Seven quantum particles joined as a network of 10 bonds: bounds from springs

Seven distinguishable particles of mass 1 move in the three-dimensional continuum at zero total momentum. They are bonded along 12, 15, 16, 23, 27, 34, 36, 46, 56, 67, and H = Σpᵢ²/2mᵢ + Σ_bonds v(r), with ħ = 1. Bound the ground-state energy E for v = ln r and v = r³.

Bounds are rounded outwards (lower ones down, upper ones up), and the constants in their formulas in the safe direction. Percentages come from the printed numbers.

If the kinetic energy is at least Σap², with each p conjugate to its bond, then E is at least the sum of the lowest levels e(a) of ap² + v. The naive split divides each particle's 1/2m equally among its bonds. Any springs kr²/2 on the bonds give a split that wastes nothing: if their ground state has ⟨r²⟩ = (3/2)D on a bond, then a = kD²/2 and p = Σₗ⟨rₗ·r⟩pₗ/⟨r²⟩ (optimized Hall–Post). In the tables D, a and e are rounded down in turn, and sums count each bond of a row. For k = 1 the normal modes' z = ω² solve (z² − 5z + 5)(z² − 6z + 7)(z² − 9z + 17) = 0, and are 1.38, 1.59, 2.70, 3.62, 4.41, 6.30, so Σω = ΣD ≈ 10.59.
bonds | naive a | D | a
12, 23 | 1/6 + 1/6 = 1/3 | 1.072077 | 0.574674
15, 34 | 1/6 + 1/4 = 5/12 | 1.102041 | 0.607247
16, 36 | 1/6 + 1/10 = 4/15 | 0.960976 | 0.461737
27 | 1/6 + 1/4 = 5/12 | 1.121168 | 0.628508
46, 56 | 1/4 + 1/10 = 7/20 | 1.059980 | 0.561778
67 | 1/10 + 1/4 = 7/20 | 1.079502 | 0.582662

For v = ln r, scaling gives e(a) ≥ 1.04433 + (ln a)/2. The best springs obey k ∝ 1/D, solved by iteration (0.06 s) and rounded.
bond | naive e | e at k = 1 | tuned k | D | a | e
12 (×2) | 0.4950 | 0.76735 | 0.87 | 1.14309 | 0.56839 | 0.76185
15 (×2) | 0.6065 | 0.79492 | 0.84 | 1.18300 | 0.58778 | 0.77862
16 (×2) | 0.3834 | 0.65795 | 1 | 0.99519 | 0.49520 | 0.69293
27 | 0.6065 | 0.81212 | 0.81 | 1.22940 | 0.61212 | 0.79891
46 (×2) | 0.5194 | 0.75600 | 0.88 | 1.12722 | 0.55907 | 0.75358
67 | 0.5194 | 0.77425 | 0.85 | 1.16622 | 0.57802 | 0.77025
Summing over bonds gives E ≥ 5.1345 (naive), 7.53881 (k = 1) and 7.54312 (tuned k). Parabolas α + 0.45 kr²/2 that touch v lie above it, so envelope theory gives Σα + (3/2)Σω ≤ −0.3793 + 14.9068 × √0.45, and E ≤ 9.6205. A Gaussian with variances sD has ⟨H⟩ ≤ 3.7267/s + 5 ln s + 4.2451, so E ≤ 7.7756 at s = 0.745. Write it as exp(−ρ²/4s). Any function of this hyperradius ρ sees at most −0.82816∇² + 10 ln ρ − 9.9238 in 18 dimensions, the operator that reproduces those terms, so E ≤ 7.7296.
Thus 7.54312 ≤ E ≤ 7.7296. Relative to ⟨T⟩ = 5, the three splits fall short by 52%, 3.8% and 3.7%, and the envelope misses by 38%. Tuning the springs closes 2% of the gap left at k = 1.

For v = r³, scaling gives e(a) ≥ 3.45056 a^(3/5). The best springs obey k ∝ √D, solved by iteration (0.06 s) and rounded.
bond | naive e | e at k = 1 | tuned k | D | a | e
12 (×2) | 1.784 | 2.47481 | 0.98 | 1.085504 | 0.577376 | 2.48178
15 (×2) | 2.040 | 2.55804 | 0.99 | 1.113026 | 0.613219 | 2.57311
16 (×2) | 1.561 | 2.17033 | 0.93 | 0.982944 | 0.449273 | 2.13498
27 | 2.040 | 2.61141 | 1 | 1.126081 | 0.634029 | 2.62515
46 (×2) | 1.837 | 2.44134 | 0.98 | 1.073078 | 0.564233 | 2.44773
67 | 1.837 | 2.49539 | 0.98 | 1.090805 | 0.583029 | 2.49633
Summing over bonds gives E ≥ 18.321 (naive), 24.39584 (k = 1) and 24.39668 (tuned k). Parabolas α + 2.97 kr²/2 that touch v lie below it, so envelope theory gives Σα + (3/2)Σω ≥ −4.491 + 15.686 × √2.97, and E ≥ 22.541. A Gaussian with variances sD has ⟨H⟩ ≤ 3.9218/s + 70.960 s^(3/2), so E ≤ 24.479 at s = 0.267. Functions of its hyperradius see at most −0.87152∇² + 0.89260 ρ³ in 18 dimensions, so E ≤ 24.459.
Thus 24.39668 ≤ E ≤ 24.459. Relative to the best upper bound, the three splits fall short by 25%, 0.26% and 0.25%, and the envelope misses by 7.8%. Tuning the springs closes 1% of the gap left at k = 1.